Six-state clock model on the layered tetragonal lattice, with J₁, J₂, J₃ and J₄

The infinite layered tetragonal lattice consists of the integer points (x, y, z), with metric R² = 2x² + 2y² + 3z². Each site has an angle φ that is a multiple of 60°, and H = Σ 2J cos(φᵢ − φⱼ), counting each pair once, with couplings labelled by symmetry class.

class | R² | example | pairs per site
1 | 2 | (0,0,0) to (1,0,0) | 2
2 | 3 | (0,0,0) to (0,0,1) | 1
3 | 4 | (0,0,0) to (1,1,0) | 2
4 | 5 | (0,0,0) to (1,0,1) | 4

Bound the ground-state energy per site, E₀, for (J₁, J₂, J₃, J₄) = (6, −5, 5, −1), (−5, 1, 3, 1), (4, 1, 3, 2) and (4, 2, 1, −1).

With spatial averages C = ⟨2cos(φᵢ − φⱼ)⟩, the energy per site is E = 2J₁C₁ + J₂C₂ + 2J₃C₃ + 4J₄C₄. An inequality that holds in every state of a small cluster can be averaged over all the cluster's symmetry images. That makes it a linear constraint on these moments in any configuration, periodic or not. Below, a, b, c, … are the values on a cluster's sites, in order, and brackets give the classes of their pairs. Each step adds a constraint that the last optimum violates, and minimizes E again. The steps were picked from a wider search, with the final certificate known.

For (6, −5, 5, −1), E = 12C₁ − 5C₂ + 10C₃ − 4C₄. Term by term, E ≥ −62 at the moments (C₁, C₂, C₃, C₄) = (−2, 2, −2, 2).
On the right triangle a (0,0,0), b (1,0,0), c (0,1,0) [ab, ac in class 1; bc in 3], with [ab] for 2cos(a − b), [ab] + [ac] + 2[bc] ≥ −4 in all 6³ states, so L₁ = 2 + C₁ + C₃ ≥ 0. It was −2 at the last optimum; now linear programming gives E ≥ −42 at (−2, 2, 0, 2).
On the right triangle a (0,0,0), b (1,0,0), c (0,0,1) [ab in 1; ac in 2; bc in 4], [ab] − 2[ac] − [bc] ≥ −4 in all 6³ states, so L₂ = 4 + C₁ − 2C₂ − C₄ ≥ 0. It was −4; now E ≥ −33 at (0, 1, −2, 2).
On (1,0,0), (0,1,0), (0,0,1) [ab in 3; ac, bc in 4], 2[ab] − 3[ac] − 3[bc] ≥ −8 in all 6³ states, so L₃ = 4 + C₃ − 3C₄ ≥ 0. It was −4; now E ≥ −31 at (−2, 1/3, 0, 4/3).
On the rectangle a (0,0,0), b (1,0,0), c (0,0,1), d (1,0,1) [ab, cd in 1; ac, bd in 2; ad, bc in 4], [ab] − [ac] − [ad] − [bc] − [bd] + [cd] ≥ −4 in all 6⁴ states, so L₄ = 2 + C₁ − C₂ − C₄ ≥ 0. It was −5/3; now E ≥ −30 at (0, 2, −2, 0).
The certificate is E + 30 = 8L₁ + 4L₄ + (2 − C₂) + 2(2 + C₃), in which no term is negative. From above, a search of periodic cells suggests φ = 300° where y ≡ 0 mod 2; otherwise φ = 120° (2-site cell). Per cell 2cos(φᵢ − φⱼ) sums to 0 over 4, 4 over 2, −8 over 4 and 0 over 8 pairs, which matches the optimum, so E₀ = −30.
Relative to the ordering energy (a uniformly random configuration’s energy minus this one’s), 30, the gap went 107%, 40%, 10%, 3.3%, 0, and dropping one constraint reopens it to 53% (L₁) or 3.3% (L₄). For general couplings the multipliers are 2J₁ + 4J₄ on L₁, −4J₄ on L₄, 4J₄ − J₂ on (2 − C₂) and 2J₃ − 2J₁ − 4J₄ on (2 + C₃). Varying J₄ alone, the proof holds for −5/4 ≤ J₄ ≤ −1/2.

For (−5, 1, 3, 1), E = −10C₁ + C₂ + 6C₃ + 4C₄. With L₁ to L₄, E ≥ −42 at (2, −2, −2, −2).
On the sites of L₁, −3[ab] − 3[ac] + 2[bc] ≥ −8 in all 6³ states, so L₅ = 4 − 3C₁ + C₃ ≥ 0. It was −4; now E ≥ −86/3 at (2/3, −2, −2, −2).
On the sites of L₃, 2[ab] + 3[ac] + 3[bc] ≥ −8 in all 6³ states, so L₆ = 4 + C₃ + 3C₄ ≥ 0. It was −4; now E ≥ −70/3 at (2/3, −2, −2, −2/3).
On the sites of L₁, −[ab] − [ac] + 2[bc] ≥ −4 in all 6³ states, so L₇ = 2 − C₁ + C₃ ≥ 0. It was −2/3; now E ≥ −22 at (1, −2, −1, −1).
On the square a (0,0,0), b (1,0,0), c (0,1,0), d (1,1,0) [ab, ac, bd, cd in 1; ad, bc in 3], −[ab] − [ac] + [ad] + [bc] − [bd] − [cd] ≥ −4 in all 6⁴ states, so L₈ = 2 − 2C₁ + C₃ ≥ 0. It was −1; now E ≥ −18 at (2, −2, 2, −2).
The certificate is E + 18 = L₆ + 5L₈ + (2 + C₂) + (2 + C₄). Take φ = 300° where z ≡ 0 mod 2; otherwise φ = 120° (2-site cell). Per cell 2cos(φᵢ − φⱼ) sums to 8 over 4, −4 over 2, 8 over 4 and −16 over 8 pairs, which matches the optimum, so E₀ = −18.
Relative to the ordering energy, 18, the gap went 133%, 59%, 30%, 22%, 0, and dropping one constraint reopens it to 22% (L₆) or 22% (L₈). The simpler choice of φ = 0° everywhere has moments (2, 2, 2, 2), so the certificate's nonzero terms are L₆ = 12, 2 + C₂ = 4 and 2 + C₄ = 4, and it lies 12 + 4 + 4 = 20 above the lower bound.

For (4, 1, 3, 2), E = 8C₁ + C₂ + 6C₃ + 8C₄. With L₁ to L₈, E ≥ −86/3 at (−2, −2, 0, −4/3).
On the sites of L₁, 3[ab] + 3[ac] + 2[bc] ≥ −8 in all 6³ states, so L₉ = 4 + 3C₁ + C₃ ≥ 0. It was −2; now E ≥ −24 at (−1, −2, −1, −1).
On the sites of L₂, 2[ab] + [ac] + [bc] ≥ −4 in all 6³ states, so L₁₀ = 4 + 2C₁ + C₂ + C₄ ≥ 0. It was −1; now E ≥ −23 at (−1, −1, −1, −1).
On the tetrahedron a (0,0,0), b (1,1,0), c (1,0,1), d (0,1,1) [ab, cd in 3; ac, ad, bc, bd in 4], [ab] + [ac] + [ad] + [bc] + [bd] + [cd] ≥ −4 in all 6⁴ states, so L₁₁ = 2 + C₃ + 2C₄ ≥ 0. It was −1; now E ≥ −39/2 at (−1, −3/2, −1, −1/2).
On the sites of L₂, [ab] + 2[ac] + [bc] ≥ −4 in all 6³ states, so L₁₂ = 4 + C₁ + 2C₂ + C₄ ≥ 0. It was −1/2; now E ≥ −58/3 at (−10/9, −10/9, −2/3, −2/3).
On the sites of L₈, [ab] + [ac] + [ad] + [bc] + [bd] + [cd] ≥ −4 in all 6⁴ states, so L₁₃ = 2 + 2C₁ + C₃ ≥ 0. It was −8/9; now E ≥ −18 at (−2, 2, 2, −2).
The certificate is E + 18 = L₁₀ + (7/2)L₁₁ + (5/2)L₁₃ + (2 + C₁). Take φ = 180° where x + y ≡ 0 mod 2; otherwise φ = 0° (2-site cell). Per cell 2cos(φᵢ − φⱼ) sums to −8 over 4, 4 over 2, 8 over 4 and −16 over 8 pairs, which matches the optimum, so E₀ = −18.
Relative to the ordering energy, 18, the gap went 59%, 33%, 28%, 8.3%, 7.4%, 0, and dropping one constraint reopens it to 11% (L₁₀), 8.1% (L₁₁) or 7.4% (L₁₃). As C₃ = 2 + L₁₃ − 2(2 + C₁), and C₃ ≤ 2 always, any configuration within ε of E₀ has 2 − 2ε ≤ C₃ ≤ 2.

For (4, 2, 1, −1), E = 8C₁ + 2C₂ + 2C₃ − 4C₄. With L₁ to L₁₃, E ≥ −24 at (−2, −2, 2, 2).
The certificate is E + 24 = 2L₁₃ + 4(2 + C₁) + 2(2 + C₂) + 4(2 − C₄). Take φ = 180° where x + y + z ≡ 0 mod 2; otherwise φ = 0° (2-site cell). Per cell 2cos(φᵢ − φⱼ) sums to −8 over 4, −4 over 2, 8 over 4 and 16 over 8 pairs, which matches the optimum, so E₀ = −24.
For general couplings the multipliers are 2J₃ on L₁₃, 2J₁ − 4J₃ on (2 + C₁), J₂ on (2 + C₂) and −4J₄ on (2 − C₄). Varying J₄ alone, the proof holds for J₄ ≤ 0.

The searches whose results were kept took 0.2 s.